A one-dimensional cluster ABCD with contact forces

The real line holds one particle A of mass 1, one particle B of mass 5, one particle C of mass 4 and a fixed centre D. H = Σpᵢ²/2mᵢ + Σgᵢⱼδ(xᵢ − xⱼ) over six pairs (ħ = 1), where g(AB) = −4, g(AC) = −1, g(AD) = 0, g(BC) = −3, g(BD) = −1 and g(CD) = −3. Is ABCD stable, and where is the bottom E of its spectrum?

Decimal bounds, including those on the margin of stability, are rounded outwards (lower ones down, upper ones up). Percentages come from the printed bounds.

A pair of reduced mass μ has the cusp exp(−κ|x|), with κ = −μg: κ(AB) = 4 × 5/6 = 10/3, κ(AC) = 1 × 4/5 = 4/5, κ(AD) = 0 × 1 = 0, κ(BC) = 3 × 20/9 = 20/3, κ(BD) = 1 × 5 = 5 and κ(CD) = 3 × 4 = 12. So AB is bound at −½ × 10/3 × 4 = −20/3, AC is bound at −½ × 4/5 × 1 = −2/5, BC is bound at −½ × 20/3 × 3 = −10, BD is bound at −½ × 5 × 1 = −5/2 and CD is bound at −½ × 12 × 3 = −18.

Share each particle's kinetic energy equally among its attractive pairs (two for A, three for B, three for C), which then have reduced masses μ(AB) = 30/17, μ(AC) = 12/7, μ(BC) = 20/3, μ(BD) = 15 and μ(CD) = 12. That gives E ≥ −Σμg²/2 = −25341/238 ≥ −106.4748.

Barta: E is at least the least Hψ/ψ of any positive ψ. The product ψ of the six cusps cancels every δ, and decays in each gap at the rate a = Σκ of the pairs spanning it. With vᵢ = −∂ᵢ ln ψ/mᵢ, the twelve orderings up to reflection have
ordering | a | v | Hψ/ψ = −Σ½mv² | probability, rounded to sum to 1
ABCD | 62/15, 187/15, 17 | −62/15, −5/3, −17/15, 0 | −325/18 | 0.1877
ABDC | 62/15, 187/15, 292/15 | −62/15, −5/3, 0, 73/15 | −5657/90 | 0.1640
ACBD | 62/15, 22, 17 | −62/15, −67/15, 1, 0 | −917/18 | 0.1064
ACDB | 62/15, 22, 15 | −62/15, −67/15, 0, 3 | −1277/18 | 0.1206
ADBC | 62/15, 317/15, 292/15 | −62/15, 0, 1/3, 73/15 | −5057/90 | 0.0967
ADCB | 62/15, 317/15, 15 | −62/15, 0, 23/15, 3 | −3217/90 | 0.1255
BACD | 15, 187/15, 17 | −3, 38/15, −17/15, 0 | −509/18 | 0.0517
BADC | 15, 187/15, 292/15 | −3, 38/15, 0, 73/15 | −6577/90 | 0.0452
BCAD | 15, 317/15, 17 | −3, −23/15, 62/15, 0 | −3217/90 | 0.0305
BDAC | 15, 22, 292/15 | −3, 0, 38/15, 73/15 | −6577/90 | 0.0256
CABD | 292/15, 22, 17 | −73/15, −38/15, 1, 0 | −4777/90 | 0.0226
CBAD | 292/15, 317/15, 17 | −73/15, −1/3, 62/15, 0 | −5057/90 | 0.0235
The least value, in BADC and BDAC, proves E ≥ −6577/90 ≥ −73.0778. The probabilities go as 1/Πa, and averaging with their unrounded values gives E ≤ −47.8351.

The v need not be a gradient. Squaring ∂ᵢ + mᵢvᵢ proves E ≥ −max Σ½mv² whenever the separation speeds of two neighbours, before and after their exchange, add up to at least −2g: 8 for AB, 2 for AC, 0 for AD, 6 for BC, 2 for BD and 6 for CD. The centre D keeps v = 0. The optimum rounds to this, with v reversed and negated in mirror images.
ordering | v | Σ½mv²
ABCD | −6.02, −3.17, −1.96, 0 | 50.92565
ABDC | −4.68, −1.73, 0, 4.04 | 51.07665
ACBD | −4.7, −4.45, 0.34, 0 | 50.939
ACDB | −3.81, −3.87, 0, 2.34 | 50.90085
ADBC | −3.66, 0, 0.27, 4.69 | 50.87225
ADCB | −3.9, 0, 2.13, 3.71 | 51.08905
BACD | −3.97, 1.18, −2.34, 0 | 51.04965
BADC | −2.97, 2.08, 0, 3.66 | 51.00665
BCAD | −3.91, −1.62, 3.9, 0 | 51.07405
BDAC | −2.41, 0, 2.08, 4.14 | 50.96265
CABD | −4.79, −3.04, 0.41, 0 | 50.92925
CBAD | −4.6, −0.89, 3.66, 0 | 50.99805
In ABDC, for instance, AB has 2.95 + 5.05 = 8 with BADC, BD has 1.73 + 0.27 = 2 with ADBC and DC has 4.04 + 1.96 = 6 with ABCD. Hence E ≥ −51.08905.

For an upper bound, let the rate in a gap depend freely on the two groups that it separates: a = 4.4 for A–BCD, 15.7 for B–ACD, 18 for C–ABD, 20.8 for D–ABC, 14.5 for AB–CD, 21 for AC–BD and 23.2 for AD–BC.
ordering | probability, rounded to sum to 1 | v | Σ½mv² | contacts Σga
ABCD | 0.1507 | −4.4, −2.02, −1.575, 0 | 24.84 | −17.6 − 43.5 − 62.4 = −123.5
ABDC | 0.1742 | −4.4, −2.02, 0, 4.5 | 60.38 | −17.6 − 14.5 − 54 = −86.1
ACBD | 0.1041 | −4.4, −4.15, 0.04, 0 | 44.13 | −4.4 − 63 − 20.8 = −88.2
ACDB | 0.1379 | −4.4, −4.15, 0, 3.14 | 68.77 | −4.4 − 63 − 15.7 = −83.1
ADBC | 0.1088 | −4.4, 0, 1.04, 4.5 | 52.88 | −23.2 − 54 = −77.2
ADCB | 0.1248 | −4.4, 0, 1.875, 3.14 | 41.36 | −69.6 − 47.1 = −116.7
BACD | 0.0422 | −3.14, 1.2, −1.575, 0 | 30.33 | −62.8 − 14.5 − 62.4 = −139.7
BADC | 0.0488 | −3.14, 1.2, 0, 4.5 | 65.87 | −62.8 − 54 = −116.8
BCAD | 0.0264 | −3.14, −1.875, 2.4, 0 | 34.56 | −47.1 − 23.2 = −70.3
BDAC | 0.0337 | −3.14, 0, 3, 4.5 | 69.65 | −15.7 − 18 = −33.7
CABD | 0.0254 | −4.5, −3, 0.04, 0 | 45.00 | −18 − 84 − 20.8 = −122.8
CBAD | 0.0230 | −4.5, −1.04, 2.4, 0 | 46.08 | −54 − 92.8 = −146.8
The unrounded entries give E ≤ −49.0909, and sums of 3, 8 and 24 such functions give −49.2713, −49.6750 and −49.8700 (1.2 s).

Against E ≤ −49.8700, relative gaps are 114% for shared kinetic energy, 47% for Barta and 2.2% for the unrounded v, whose bound is −50.9793 (30 ms). Uncertified, the optimum's multipliers (and the trial state) give probability 0.185 (0.179) to ABDC, 0.173 (0.154) to ACDB and 0.100 (0.130) to ABCD, the trial state's three likeliest orderings, while ⟨δ⟩ is 4.00 (3.99) for AB, 3.38 (3.38) for AC, 3.35 (3.43) for AD, 9.84 (9.37) for BC, 9.95 (10.27) for BD and 14.37 (13.98) for CD.

The same bound on the fragments gives thresholds of at least −40.6496 for A + BCD, −74/3 for AB + CD, at least −19.5582 for D + ABC, at least −18.4967 for B + ACD, −10 for AD + BC, at least −9.5037 for C + ABD and −29/10 for AC + BD. So ABCD is stable, by at least 9.2204, or about 18% of |E|.